Weighted clusters for the SU(3) Heisenberg model on a 1/7-depleted honeycomb lattice, J = (0.8, 1, 1)

SU(3) spins, each with three colours, sit on an infinite honeycomb lattice with 1/7 of its sites removed. Its 2D cell has twelve sites (A1 to A6, B1 to B6), and B6(−1,0) is B6 shifted by (−1,0) cells. Each cell's 15 bonds form three symmetry classes:
class 1, J₁ = 0.8: A1–B1, A2–B2, A3–B3, A4–B4, A5–B6(−1,0), A6–B5 (making dimers)
class 2, J₂ = 1: A1–A2, A1–A6, A2–A3, A3–A4, A4–A5, A5–A6 (making hexagons)
class 3, J₃ = 1: B1–B4(1,−1), B2–B6, B3–B5(0,1) (making dimers)
H = Σ J Pᵢⱼ counts each bond once. Pᵢⱼ swaps two sites' colours. Bound the ground-state energy per site, e.

Bounds are rounded outwards (lower ones down, upper ones up). Unless stated otherwise, gaps and percentages come from the printed numbers.

Let p₁, p₂, p₃ be the means of ⟨P⟩ over each class. Then e = 0.4 p₁ + 0.5 p₂ + 0.25 p₃. The contents of Young diagrams with at most three rows show p₁ ≥ −1 on a bond, p₃ ≥ −1 on a bond and p₁ + 2p₂ ≥ −2 on a three-arm star (A1, A2, A6, B1). Multiplying by 0.15, 0.25 and 0.25 and summing gives e ≥ −0.9000.

Any state bounds e from above. These repeat a unit along the given cell vectors, perhaps with commuting or disjoint gates on top, so that interval arithmetic can evaluate them on the infinite lattice.
optimized unit | repeated by | e ≤
twelve unentangled spins | (1,0) (0,1) | 10⁻⁶
two 10-site and two 2-site clusters | (1,0) (1,−2) | −0.5603
two 10-site and two 2-site clusters joined by six 3-site and two 2-site gates | (1,0) (1,−2) | −0.6130

For Anderson's cluster bound, spread one cell's total couplings, 4.8 for p₁, 6 for p₂ and 3 for p₃, over the matching terms in a cluster, to make an operator W. Averaged over its symmetry copies, ⟨W⟩ = 12e in the ground state, so e ≥ λ/12 for its lowest eigenvalue λ. The weights can be tuned, and other terms added with weights that cancel over equivalent places, since neither changes that average. These are five of 38 clusters tried with tuned weights, each the best trade-off of bound and simplicity in its size range, except III, picked as a weaker contrast:
I, A1 with its three neighbours and two further sites: A1, A6, B1, A2, A5, B4(1,−1)
II, B1 with its two neighbours and five further sites: B1, A1, B4(1,−1), A2, A4(1,−1), A6, B2, A3
III, a class-3 bond with its two neighbours and four further sites: B1, B4(1,−1), A1, A4(1,−1), A2, A5(1,−1), B2, B6(0,−1)
IV, B1 with its two neighbours and six further sites: B1, A1, B4(1,−1), A2, A4(1,−1), A6, B2, B5, A3
V, a class-1 bond with its three neighbours and six further sites: A1, B1, A2, A6, B4(1,−1), B5, A3, A4(1,−1), A5, A4, B3(0,−1)

The table has certified lower bounds on e, with the number of free weights in brackets. The gap is from a row's best bound to the best trial state's energy, relative to 0.9963, that state's depth below the infinite-temperature energy 23/60.
cluster | sites | bonds by class | equal weights | tuned weights | added pair terms | added three-site terms | gap | seconds
I | 6 | 1+3+1 | −0.8186 | −0.7553 (2) | −0.7482 (3) | −0.7475 (4) | 13% | 0.2
II | 8 | 3+3+1 | −0.8321 | −0.7409 (4) | −0.7242 (8) | −0.7226 (14) | 11% | 0.5
III | 8 | 4+2+1 | −0.9287 | −0.8792 (1) | none free | none free | 27% | 0.3
IV | 9 | 4+3+1 | −0.8610 | −0.7409 (5) | −0.7226 (12) | −0.7170 (24) | 10% | 1
V | 11 | 3+6+2 | −0.8058 | −0.7197 (8) | −0.7124 (27) | not run | 10% | 9
On V, tuned weights close 45% of the gap from −0.8058 and added pair terms 3.8%. The 6 sites of I beat the 8 of III by 0.1317.

Number the sites of V from 1 to 11. Each row's terms share its weight evenly.
for | terms | equal weight | mean in a ground state of that W | tuned weight
p₁ | 1–2 | 1.6 | −0.558 | 2.49
p₁ | 4–6 | 1.6 | −0.729 | 1.94
p₁ | 5–8 | 1.6 | −0.951 | 0.37
p₂ | 1–3 | 1 | −0.657 | 1.45
p₂ | 1–4 | 1 | −0.220 | 3.17
p₂ | 3–7 | 1 | −0.692 | 0.06
p₂ | 4–9 | 1 | −0.406 | 1.29
p₂ | 7–10 | 1 | −0.703 | 0.03
p₂ | 9–10 | 1 | −0.820 | 0
p₃ | 2–5 | 1.5 | −0.780 | 1.87
p₃ | 6–11 | 1.5 | −0.947 | 1.13
Equal weights let p₂ be −0.820 on 9–10 but −0.220 on the equivalent 1–4. Tuning gives these two terms the weights 0 and 3.2, and both means become −0.532 in a mixture of the tuned W's lowest states. For the Young diagrams [5,3,3], [4,4,3], [5,4,2], [6,3,2], [7,2,2], W's lowest levels are −8.6372, −8.6362, −8.6009, −8.5380, −8.2332, and no other sector goes below the least of them. With these rounded weights, interval Cholesky factorization proves W ≥ −8.6372, so e ≥ −0.7198. The table's −0.7197 comes from a separate certificate, with the weights tuned to seven decimals.

That optimum still tells apart operators that the lattice makes equivalent. Added terms equalize the sets (a), (b) and (c) in turn, each the best of up to four tried, using eight of the 19 further free weights.
set | added terms | mean just before its turn | weight
(a) | P on 2–4 | 0.322 | 0.34
(a) | P on 6–9 | 0.074 | −0.34
(b) | P on 1–7 | 0.278 | −0.06
(b) | P on 1–9 | 0.234 | −0.06
(b) | P on 3–4 | 0.270 | 0.13
(b) | P on 3–10 | 0.130 | −0.05
(b) | P on 4–10 | 0.371 | 0.1
(b) | P on 7–9 | −0.013 | −0.06
(c) | P on 1–5 | −0.059 | 0.11
(c) | P on 2–8 | −0.131 | −0.28
(c) | P on 4–11 | −0.055 | 0.17
The eleven earlier weights are now 2.14, 1.96, 0.7, 1.41, 2.84, 0.06, 1.62, 0.04, 0.03, 2.43, 0.57. With this rounding, W ≥ −8.5742, so e ≥ −0.7146, a gain of 0.0052. With unrounded weights, the three steps bring 57%, 28% and 15% of the gain. The table's −0.7124 comes from a separate certificate, with all 27 free weights tuned to seven decimals.

The best lower bound is the table's entry for V with added pair terms, whose certificate isn't printed. So −0.7124 ≤ e ≤ −0.6130, which is 0.6130 to 0.7124 below the unentangled state's 0.
uncertified mean | optimum of cluster V | best trial state | difference × coefficient in e
p₁ | −0.5949 | −0.2922 | 0.1211
p₂ | −0.5151 | −0.5429 | −0.0139
p₃ | −0.8671 | −0.8991 | −0.0080
The last column adds up to 0.0992, which differs from cluster V's gap of 0.0994 owing to rounding.

Retuning cluster II, without added terms, at other values of J₃ gives these bounds, beside its uncertified means:
J₃ | e ≥ | p₁ | p₂ | p₃
0.25 | −0.6090 | −0.79 | −0.53 | −0.41
0.5 | −0.6430 | −0.72 | −0.54 | −0.65
0.75 | −0.6887 | −0.65 | −0.56 | −0.79
1.25 | −0.7964 | −0.56 | −0.58 | −0.91
1.5 | −0.8538 | −0.54 | −0.58 | −0.93
2 | −0.9719 | −0.50 | −0.58 | −0.96
Used as a trial state at another J₃, the original ground state has energy e + (0.25 p₃)(J₃ − 1), which can't be below that row's bound. Since e ≤ −0.6130, J₃ = 0.25 gives p₃ ≤ (−0.6090 + 0.6130)/(−0.1875) ≤ −0.021.